24 electrons with spin and two valleys in a two-dimensional parabolic dot

N = 24 electrons with spin and two valleys have H = Σ½(pᵢ² + rᵢ²) + ΣV(rᵢⱼ) on ℝ², in oscillator units, with V = 10/r for each of 276 pair distances r. E is the ground-state energy.

Bounds are rounded outwards (lower ones down, upper ones up), and the constants in the Onsager bound in the safe direction. Gaps come from the printed numbers.

Filling shells gives 4 × 1 + 8 × 2 + 12 × 3 = 56 for V = 0, of which 55 is internal. Keeping fractions x of the internal kinetic energy and y of the trap leaves 55√(xy).

Tangent: convexity in r² gives 1/r ≥ 3/(2 × 6.25) − r²/(2 × 6.25³). Over 276 pairs that uses 24 × 10/6.25³ = 0.98304 of the trap, so E ≥ 1 + 55√0.01696 + 4140/6.25, at least 670.56.

Pairs: give them 0.9 of the kinetic energy and 0.99 of the trap, as 1.8p²/24 + 0.99r²/48 + 10/r each. Its levels are certified to be at least 2.4736 if even and 2.4756 if odd, and the Young diagram [4⁶] allows the most even pairs, (276 − 24)/2 = 126. So E ≥ 1 + 55√(0.1 × 0.01) + 126 × 2.4736 + 150 × 2.4756 ≥ 685.75. Giving them everything, as Hall and Post do, yields 687.38, which is better.

Onsager: centre a countercharge 24 on the centre of mass, ρ = 0, with surface density ∝ √(8.3² − ρ²). In the plane its potential is at least 18π(1 − ρ²/137.78)/8.3, and its self-energy is 172.8π/8.3. Spreading each electron on a sphere of radius 8.3/√72 costs at most √72/8.3. As field energy is positive, ΣV + 0.988982 × ½Σρᵢ² ≥ 10 × (98.1085 − 24.5358) up to rounding, so E ≥ 1 + 55√0.011018 + 735.7270, at least 742.50.

From above, take the closed-shell determinant at internal frequency Ω. By relative quanta q, with 1/r in units of √(πΩ/2):
q | pairs | ⟨1/r⟩ | product
0 | 261/4 | 1 | 65.250
1 | 105 | 1/2 | 52.500
2 | 99/2 | 1/2 | 24.750
3 | 45 | 3/8 | 16.875
4 | 45/4 | 3/8 | 4.219
The sum is 163.594, so the energy is 1 + 27.5(Ω + 1/Ω) + 2050.347√Ω, and Ω = 0.09 gives E ≤ 924.14.

Relative to the shift 924.14 − 56, the gaps are 29% for the tangent, 27% for pairs and 21% for Onsager, so 742.50 ≤ E ≤ 924.14.

For other N:
N | free | tangent point | tangent bound | radius | Onsager | Ω | upper
12 | 20 | 4.95 | 202.95 | 6.6 | 202.79 | 0.1 | 281.25
23 | 53 | 6.15 | 623.57 | 8.2 | 686.83 | 0.09 | 859.57
25 | 60 | 6.35 | 718.72 | 8.4 | 799.76 | 0.09 | 991.23
48 | 160 | 7.85 | 2170.38 | 10.45 | 2581.77 | 0.08 | 2998.62